The order of the levels of a Cornell potential with a softened coupling for bottomonium

In the continuum in three dimensions, H = −0.2∇² + V(r), in GeV and GeV⁻¹, for two quarks of mass 5, with V(r) = −0.6(1 − e^(−4r))/r + 0.16r. A level's label starts with its number of radial nodes plus one. In what order do the lowest levels come, and how short a proof does each step have?

Bounds are rounded outwards (lower ones down, upper ones up), and each staircase's heights away from the curve that it bounds, sometimes with an extra margin. Gaps between levels come from the printed numbers.

At a fixed energy ε, the reduced radial function obeys w″ = Qw, with Q = ℓ(ℓ + 1)/r² + 5(V − ε). By Sturm's theorem its zeros count the sector's levels below ε, and raising Q can only remove zeros. So a staircase above Q can prove that one level is below ε, and a staircase below Q that the next is above. The table lists consecutive levels from a validated integration, with the running number of states, not counting spin. It then gives the uncertified kinetic energy, the gap to the next level, between the middles of their intervals and relative to the lower one's kinetic energy, a separating ε, and the fewest steps found for the two staircases, with at most 60 each and round radii.

level | E between | states | ⟨T⟩ | gap | ε | steps
1s | −0.1557 and −0.1556 | 1 | 0.351 | 117% | 0.13 | 4 + 2
1p | 0.2533 and 0.2534 | 4 | 0.327 | 38% | 0.32 | 11 + 17
2s | 0.3791 and 0.3792 | 5 | 0.341 | 35% | 0.46 | 12 + 8
1d | 0.4975 and 0.4976 | 10 | 0.335 | 30% | 0.55 | 11 + 13
2p | 0.5970 and 0.5971 | 13 | 0.370 | 23% | 0.64 | 21 + 6
1f | 0.6827 and 0.6828 | 20 | 0.360 | 5.1% | – | none found
3s | 0.7010 and 0.7011 | 21 | 0.393 | 19% | 0.75 | 22 + 23
2d | 0.7755 and 0.7756 | 26 | 0.395 | 16% | 0.82 | 17 + 12
1g | 0.8396 and 0.8397 | 35 | 0.390 | – | – | –

Two of these pairs of staircases are written out below. On a step of height ±k², let a be k times its length. Then y = w′/w becomes k(y + k tanh a)/(k + y tanh a) for +k², and k(y − k tan a)/(k + y tan a) for −k². w starts at zero, and the last step adds a zero if it's entered with y < −k. A wall is an infinitely high step, which starts w at zero or ends the count. Each row gives the radius where a step ends, its height (proved in interval arithmetic), a, the new y and the zeros so far. The proof itself uses unrounded a and y.

For 1d < 0.55, Q = 6/r² − 3/r − 2.75 + 0.8r + 3e^(−4r)/r, and a staircase above Q must give at least one zero:
r | height | a | y | zeros
0.61 | wall | – | ∞ | 0
0.98 | 9.38 | 1.133 | 3.771 | 0
1.3 | 1.29 | 0.3635 | 1.932 | 0
1.6 | −0.45 | 0.2012 | 1.131 | 0
2.5 | −0.98 | 0.8910 | −0.03882 | 0
2.85 | −0.78 | 0.3091 | −0.3254 | 0
3.2 | −0.54 | 0.2572 | −0.5871 | 0
3.7 | −0.16 | 0.2000 | −0.9512 | 0
4.4 | 0.4 | 0.4427 | −1.837 | 0
6.3 | 1.97 | 2.667 | 1.509 | 1
∞ | wall | – | – | 1

For 2p > 0.55, Q = 2/r² − 3/r − 2.75 + 0.8r + 3e^(−4r)/r, and a staircase below Q must give at most one zero:
r | height | a | y | zeros
0.29 | 14.16 | 1.091 | 4.719 | 0
0.46 | 1.58 | 0.2137 | 2.784 | 0
0.65 | −1.77 | 0.2528 | 1.584 | 0
2.3 | −2.92 | 2.820 | 3.119 | 1
2.7 | −1.84 | 0.5426 | 0.9643 | 1
3 | −1.43 | 0.3587 | 0.3961 | 1
3.3 | −1.13 | 0.3189 | 0.04019 | 1
3.6 | −0.84 | 0.2750 | −0.2157 | 1
3.9 | −0.55 | 0.2225 | −0.4105 | 1
4.3 | −0.27 | 0.2078 | −0.6240 | 1
4.7 | 0.1 | 0.1265 | −0.7772 | 1
5.3 | 0.46 | 0.4069 | −0.9241 | 1
∞ | 0.99 | – | k ≈ 0.9950 | 1

For 2p < 0.64, Q = 2/r² − 3/r − 3.2 + 0.8r + 3e^(−4r)/r, and a staircase above Q must give at least two zeros:
r | height | a | y | zeros
0.14 | wall | – | ∞ | 0
0.26 | 89.77 | 1.137 | 11.65 | 0
0.37 | 19.14 | 0.4812 | 6.210 | 0
0.48 | 5.45 | 0.2568 | 4.074 | 0
0.59 | 0.54 | 0.08083 | 2.856 | 0
0.71 | −1.58 | 0.1508 | 1.981 | 0
0.85 | −2.64 | 0.2275 | 1.252 | 0
1.45 | −3.15 | 1.065 | −0.8589 | 0
1.85 | −2.75 | 0.6633 | −3.620 | 0
2.8 | −1.77 | 1.264 | 1.031 | 1
3.1 | −1.47 | 0.3637 | 0.4300 | 1
3.3 | −1.28 | 0.2263 | 0.1559 | 1
3.5 | −1.09 | 0.2088 | −0.06335 | 1
3.7 | −0.9 | 0.1897 | −0.2487 | 1
3.9 | −0.71 | 0.1685 | −0.4128 | 1
4.2 | −0.44 | 0.1990 | −0.6250 | 1
4.5 | −0.16 | 0.1200 | −0.8296 | 1
4.9 | 0.2 | 0.1789 | −1.117 | 1
5.6 | 0.81 | 0.6300 | −2.002 | 1
7.5 | 2.44 | 2.968 | 1.630 | 2
∞ | wall | – | – | 2

For 1f > 0.64, Q = 0.2(4r² − 15)(r − 4)/r² + 3e^(−4r)/r, and a staircase below Q must give no zeros:
r | height | a | y | zeros
1.35 | 2.252 | 2.026 | 1.554 | 0
1.85 | 0.165 | 0.2031 | 0.9257 | 0
3.7 | −0.506 | 1.316 | −0.3011 | 0
4.5 | −0.175 | 0.3347 | −0.5956 | 0
6 | 0.325 | 0.8551 | −0.7269 | 0
∞ | 1.433 | – | k ≈ 1.197 | 0